Anharmonic zero-point energy of FSeI

In dimensionless normal coordinates q ∈ ℝ³, without rotational and Coriolis terms, model FSeI by H = Σωᵢ(pᵢ² + qᵢ²)/2 + V₃ + V₄ + 0.02Σqᵢ⁶, with pᵢ = −i∂ᵢ. In cm⁻¹, ω₁ = 637 (Se–F stretch), ω₂ = 253 (Se–I stretch) and ω₃ = 159 (bend), and

V₃ = −35q₁³ + 5.7q₁²q₂ + 4.5q₁q₂² − 21q₁q₂q₃ + 18q₁q₃² − 8.1q₂³ − 5.8q₂²q₃ − 3q₃³,
V₄ = 2.6q₁⁴ − 1.3q₁²q₂² + 5q₁²q₂q₃ − 4.6q₁²q₃² + 0.39q₂⁴ + 0.83q₂²q₃² + 0.58q₃⁴.

These are the leading terms, rounded, of a fit to B3LYP/def2-TZVPP gradients, and the sextic wall is added by hand. Bound the lowest eigenvalue E. All claims are about this model, not about experiment.

Bounds, including any figure marked "at least", are rounded outwards (lower ones down, upper ones up), and the threshold for t is rounded up. Widths and percentages come from the printed numbers.

The wall is needed. Without it, the potential along q = t(1, 0, 1) is 398t² − 20t³ − 1.42t⁴, negative beyond t = 11.2, so a wave packet moved out there has arbitrarily low energy.

The harmonic ground state has energy 524.5, plus ¾(2.6 + 0.39 + 0.58) + ¼(−1.3 − 4.6 + 0.83) = 1.41 from V₄ and 0.1125 from the wall. So E ≤ 526.0225. At second order, V₃'s mean slopes lower this by 41.25²/1274 + 9.3²/506 + 7.4²/318 = 1.679, and its three-quantum states by 0.720 (0.481 from q₁³). The result, 523.624, is no bound.

For polynomials Wᵢ(q), ‖(∂ᵢ + Wᵢ)ψ‖² ≥ 0 says that pᵢ² ≥ ∂ᵢWᵢ − Wᵢ². So E ≥ L if the potential plus Σωᵢ(∂ᵢWᵢ − Wᵢ²)/2 − L is a sum of squares. A semidefinite program finds W and a Gram matrix of size 20, which are then made exact and checked. The slack is the distance from L to the best upper bound, 523.664, relative to the 2.36 by which the harmonic state lies above that.

terms in Wᵢ | coefficients | L | slack | time
linear | 12 | 367.4 | 6620% | 100 ms
linear, and qᵢ², qᵢ³ | 18 | 489.2 | 1460% | 90 ms
any quadratic (without qᵢ³) | 30 | 444.9 | 3340% | 100 ms
cubic in qᵢ and one other mode | 48 | 516.0 | 325% | 200 ms
any cubic | 60 | 523.52 | 6.1% | 200 ms

Ritz's method gives E ≤ 524.361 with up to 2 quanta (10 states), 523.666 with up to 4 quanta (35 states) and 523.664 with up to 6 quanta (84 states). Up to 14 quanta change none of these digits.

The last certificate's largest terms are

W₁ ≈ 0.999q₁ − 0.055q₁² − 0.048 − 0.018q₂q₃ + 0.017q₃²
W₂ ≈ 1.001q₂ − 0.032q₂² − 0.022q₁q₃ − 0.022 − 0.017q₂q₃
W₃ ≈ 1.001q₃ + 0.043q₁q₃ − 0.032 − 0.024q₁q₂ − 0.018q₃²

To first order, −35q₁³ calls for 3·(−35)/1911 = −0.055 as the coefficient of q₁² in W₁; the optimum has −0.055. The dual program is a relaxation: it minimizes the energy over moments of q that obey just these inequalities. The next table gives the fall in L when one Wᵢ alone is kept linear, and uncertified moments for linear W / cubic W / the best Ritz state.

mode | loss | ⟨q⟩ | ⟨q²⟩ | ⟨q⁴⟩
1 (637) | 70 | −0.004 / 0.065 / 0.064 | 0.704 / 0.509 / 0.509 | 44.02 / 0.71 / 0.78
2 (253) | 11 | −0.033 / 0.036 / 0.036 | 0.799 / 0.503 / 0.502 | 23.70 / 0.75 / 0.76
3 (159) | 2.3 | 0.081 / 0.046 / 0.046 | 0.965 / 0.502 / 0.502 | 53.67 / 0.77 / 0.75

Of the first row's slack, the second row (one-mode terms) removes 78%, and the fourth (those and pairs of modes) 95%. For this model of FSeI, 523.52 ≤ E ≤ 523.664, a width of 0.027% of E. The harmonic value 524.5 is too high by at least 0.83, and the second-order one is not excluded. With the wall raised from 0.02, the same methods give [523.70, 523.90] (width 0.20) at 0.06 and [524.20, 524.70] (width 0.50) at 0.2.

Gaps and ratios use the printed bounds unless stated. Intermediate decimals and uncertified values are each rounded from full precision. The final lower bound is the row 'any cubic', and needs its whole certificate, not just the terms printed.